Is there a gap in a chain that penalizes one entangled pair state?

Each site of an infinite chain has the states |0⟩, |1⟩, |2⟩, and H = Σhᵢ, where hᵢ acts on 2 consecutive sites as P₁, the projector on
P₁: 3|00⟩ − 2|12⟩ + 2|21⟩
Bound Δ, the infimum of the positive spectrum over all finite defects and domain walls between zero-energy states.

All bounds are rounded outwards (lower ones down, upper ones up). The percentage width comes from the printed bounds, as does the percentage after “at least”, which is rounded down.

The moves conserve the count N(1) − N(2). Up to period 3, the repeating patterns on which no term acts are 1, 2, 01, 02, 011 and 022.

Upper bounds. H maps a finite defect in such patterns only to other shapes and positions of it, and any positive level among these is at least Δ (z is the Bloch phase per step, tried at ±1). A search of hundreds of defects for low levels gave these examples:
- …111 2 111… and …111 00 111… form a closed class, which travels in steps of 1. On it 17H = [[8−4z−4z⁻¹,−6+6z⁻¹], [−6+6z,9]]. At z = 1 there is 1 zero mode, and the next level is 9/17.
- …0101 2 1010…, …1010 0 0101…, …1010 21 1010… and …0101 12 0101… form a closed class, which travels in steps of 2. On it 17H = [[8,−6+6z⁻¹,−4,−4], [−6+6z,18,6,−6z], [−4,6,4,0], [−4,−6z⁻¹,0,4]]. At z = −1 there are 2 zero modes, and the next level is 4/17.
- …0202 10 0202… reaches more than 1000 shapes. Keeping 3, 10, 40, 200, 1000 of them, always adding the narrowest neighbour (widths up to 3, 4, 7, 27, 127), and minimizing ⟨H²⟩/⟨H⟩, which ignores zero modes, gives Δ ≤ 0.875, 0.430, 0.251, 0.229, 0.229, the last at z = 1.

On 3 sites, h₁+h₂ splits the strings on which it acts into connected classes:
000 012 021 120 210: [[18,−6,6,−6,6], [−6,4,−4,0,0], [6,−4,4,0,0], [−6,0,0,4,−4], [6,0,0,−4,4]]/17, eigenvalues 0 (×3), 8/17, 26/17
001 100 112 121 211 (and 1 more with this spectrum): [[9,0,0,−6,6], [0,9,−6,6,0], [0,−6,4,−4,0], [−6,6,−4,8,−4], [6,0,0,−4,4]]/17, eigenvalues 0 (×3), 13/17, 21/17

A short certificate, checked exactly, is M = 0.5{h₁,h₂} + 0.5{h₂,h₃} + {h₁,h₃} + 0.2h₁ + 0.45h₂ + 0.19h₃ ≥ 0, with h² = h. The anticommutators have total weight 1 at each distance up to 2, as in H², and farther terms commute and have products ≥ 0. So the translates of M add up to at most H² − 0.16H, and Δ ≥ 0.16.

Lower bounds. Let εₘ be the least nonzero level of m consecutive terms with open ends. Terms more than 1 apart commute, so their products are ≥ 0, and ‖h‖ ≤ 1. Squaring the block and adding its translates, as Knabe did, then gives Δ ≥ (mεₘ − 1)/(m − 1). Gosset and Mozgunov's weights j(m + 1 − j) on the terms give (28/27)(ε₆ − 3/28) at m = 6. More flexibly, a semidefinite program makes Σᵢⱼhᵢhⱼ/(m − |i − j|) − γΣhᵢ/m + Y⊗1 − 1⊗Y ≥ 0 on the block, where Y acts on the excited states of m − 1 terms, within each class of strings that they connect. Over all translates Y cancels and only distant products are missing, so H² ≥ γH and Δ ≥ γ.
m | largest matrix | εₘ ≥ | in the class of | Knabe | Gosset–Mozgunov | unknowns in Y | γ | seconds
2 | 5 | 8/17 | 000 | none | none | 1 | fails (≈ −0.059) | <0.01
3 | 15 | 0.3700 | 0000 | 0.055 | 7/72 | 9 | 0.169 | 0.04
4 | 29 | 0.3110 | 00000 | 0.0813 | 0.132 | 72 | 0.189 | 0.09
5 | 87 | 0.2804 | 000000 | 0.1005 | 0.150 | 579 | 0.192 | 0.4
6 | 181 | 0.2591 | 0000000 | 0.110 | 0.157 | 4681 | 0.194 | 19

What mattered at m = 5. Each version of that inequality is limited by a worst block state (uncertified), whose products at distance 0, 1, … add up to about the best γ, in units of its energy. With Y = 0 it has 9, 26, 30, 26, 9% of its energy on successive terms, whereas Y forces equal shares.
version | products by distance | γ
Y = 0 | 1.000, −0.925, 0.037, 0.0001, ≈0 | 0.112
no products beyond distance 1 | 1.000, −0.887 | 0.112
full | 1.000, −0.837, 0.029, ≈0, 0.0001 | 0.192

So 0.194 ≤ Δ ≤ 0.229, a width of 15% of the upper bound. The level ε₆ exceeds Δ by at least 13%.